The best order of 7 unequal ions in a linear harmonic trap

7 classical particles move on the x axis: 3 of kind A (charge q = 4, trap energy 2x²) and 4 of kind B (charge q = 9, trap energy 4.5x²). A pair at distance r adds qq′/r. Find the order in the ground state, and enclose its energy E₀.

Bounds, including the cost of other orders, are rounded outwards (lower ones down, upper ones up), and the closest rival's energy down and its slack up. Percentages come from the printed bounds.

Clusters first. Write each trap energy as kx²/2. The k total 48, so Lagrange's identity bounds the trap energy below by Σ_pairs kk′r²/96, and each pair can be minimized alone.
pair | number | energy | best r | minimum
AA | 3 | (1/6)r² + 16/r | 3.634 | 6.6039
AB | 12 | (3/8)r² + 36/r | 3.634 | 14.8587
BB | 6 | (27/32)r² + 81/r | 3.634 | 33.4320
So E₀ ≥ 398.70. The sum of a triple's three such pair energies has the minimum (certified as below) AAA 22.104 (×1), ABA 39.408 (×12), ABB 69.114 (×18), BBB 111.902 (×4). Each pair lies in 5 triples, and dividing the total by 5 gives E₀ ≥ 437.33. The 35 clusters of 4, divided by 10, give 467.46. The 21 clusters of 5, divided by 10, give 492.27.

In a fixed order each pair energy is convex in x′ − x, so it lies above its tangent at trial positions, a constant force qq′/r². The particles then decouple. With G the net force on one from the others, minimizing kx²/2 − Gx gives E ≥ E_trial − Σ (kx − G)²/(2k) for that whole order. Take AABBBBA at −4.75, −3.5, −2.08, −0.43, 1.2, 2.93, 4.61. For each later particle, a row gives the distance, the pair energy and the force on that particle.
A₁ | 1.25, 12.8, 10.24 | 2.67, 13.4831, 5.05 | 4.32, 8.3333, 1.929 | 5.95, 6.0504, 1.017 | 7.68, 4.6875, 0.61 | 9.36, 1.7094, 0.183
A₂ | 1.42, 25.3521, 17.854 | 3.07, 11.7264, 3.82 | 4.7, 7.6596, 1.63 | 6.43, 5.5988, 0.871 | 8.11, 1.9729, 0.243
B₃ | 1.65, 49.0909, 29.752 | 3.28, 24.6951, 7.529 | 5.01, 16.1677, 3.227 | 6.69, 5.3812, 0.804
B₄ | 1.63, 49.6933, 30.487 | 3.36, 24.1071, 7.175 | 5.04, 7.1429, 1.417
B₅ | 1.73, 46.8208, 27.064 | 3.41, 10.5572, 3.096
B₆ | 1.68, 21.4286, 12.755
particle | G | kx | slack
A₁ | −19.029 | −19 | 0.00011
A₂ | −14.178 | −14 | 0.0040
B₃ | −18.408 | −18.72 | 0.0054
B₄ | −3.578 | −3.87 | 0.0047
B₅ | 10.503 | 10.8 | 0.0049
B₆ | 26.192 | 26.37 | 0.0018
A₇ | 18.498 | 18.44 | 0.00042
The rows' pair energies sum to 47.0637 + 52.3098 + 95.3349 + 80.9433 + 57.378 + 21.4286, and the trap adds 177.5421. The minimum for AABBBBA is therefore in [531.979, 532.001].

trial for AABBBBA | lower | upper | gap/E₀
equal spacing 1.6 from −5.1, matched to the equilibrium | 519 | 535 | 3.0%
equilibrium rounded to 0.1 | 530.5 | 532.2 | 0.32%
equilibrium rounded to 0.01 | 531.979 | 532.001 | 0.0041%
equilibrium rounded to 0.001 | 531.997976 | 531.998033 | 1.1×10⁻⁵%
Measured from the final upper bound, the cluster bounds leave 25%, 18%, 12% and 7.5%.

The closest rival, ABABBBA, taken at −4.66, −2.99, −1.67, −0.4, 1.21, 2.94, 4.62, has the unbalanced forces 0.104, −0.435, 0.372, 0.04, 0.176, −0.269, 0.011, so it can't go below its energy less its slack, 534.047 − 0.036 = 534.011. Certifying all 19 orders (up to reflection) at their equilibria, in interval arithmetic, took 0.03 s. The table has the lowest 14 and the highest two.
rank | order | spacings | E, at least
1 | AABBBBA | 1.25, 1.43, 1.65, 1.62, 1.73, 1.68 | 531.998025
2 | ABABBBA | 1.66, 1.33, 1.27, 1.61, 1.72, 1.68 | 534.04
3 | ABBABBA | 1.68, 1.71, 1.24, 1.24, 1.71, 1.68 | 534.66
4 | AABBBAB | 1.25, 1.42, 1.64, 1.61, 1.32, 1.44 | 535.86
5 | AAABBBB | 1.22, 1.04, 1.30, 1.61, 1.65, 1.87 | 536.32
6 | AABBABB | 1.25, 1.42, 1.63, 1.24, 1.27, 1.85 | 537.21
7 | AABABBB | 1.24, 1.41, 1.26, 1.24, 1.64, 1.87 | 537.23
8 | ABABBAB | 1.66, 1.33, 1.26, 1.60, 1.32, 1.44 | 537.92
9 | ABBBAAB | 1.68, 1.72, 1.60, 1.24, 0.97, 1.41 | 538.45
10 | ABBABAB | 1.68, 1.71, 1.24, 1.23, 1.31, 1.44 | 538.60
11 | ABABABB | 1.66, 1.32, 1.25, 1.23, 1.26, 1.85 | 539.33
12 | ABAABBB | 1.65, 1.29, 0.92, 1.21, 1.63, 1.86 | 539.84
13 | ABBAABB | 1.67, 1.70, 1.21, 0.90, 1.24, 1.84 | 540.51
14 | BAABBAB | 1.41, 0.96, 1.24, 1.59, 1.32, 1.44 | 542.35
18 | BABAABB | 1.43, 1.30, 1.20, 0.90, 1.23, 1.84 | 544.49
19 | BBAAABB | 1.83, 1.22, 0.88, 0.88, 1.22, 1.83 | 546.58
The first equilibrium's energy is at most 531.998026. So 531.998025 ≤ E₀ ≤ 531.998026, and the ground state is AABBBBA. Any inequivalent order costs at least 2.0 more, about 0.38% of E₀.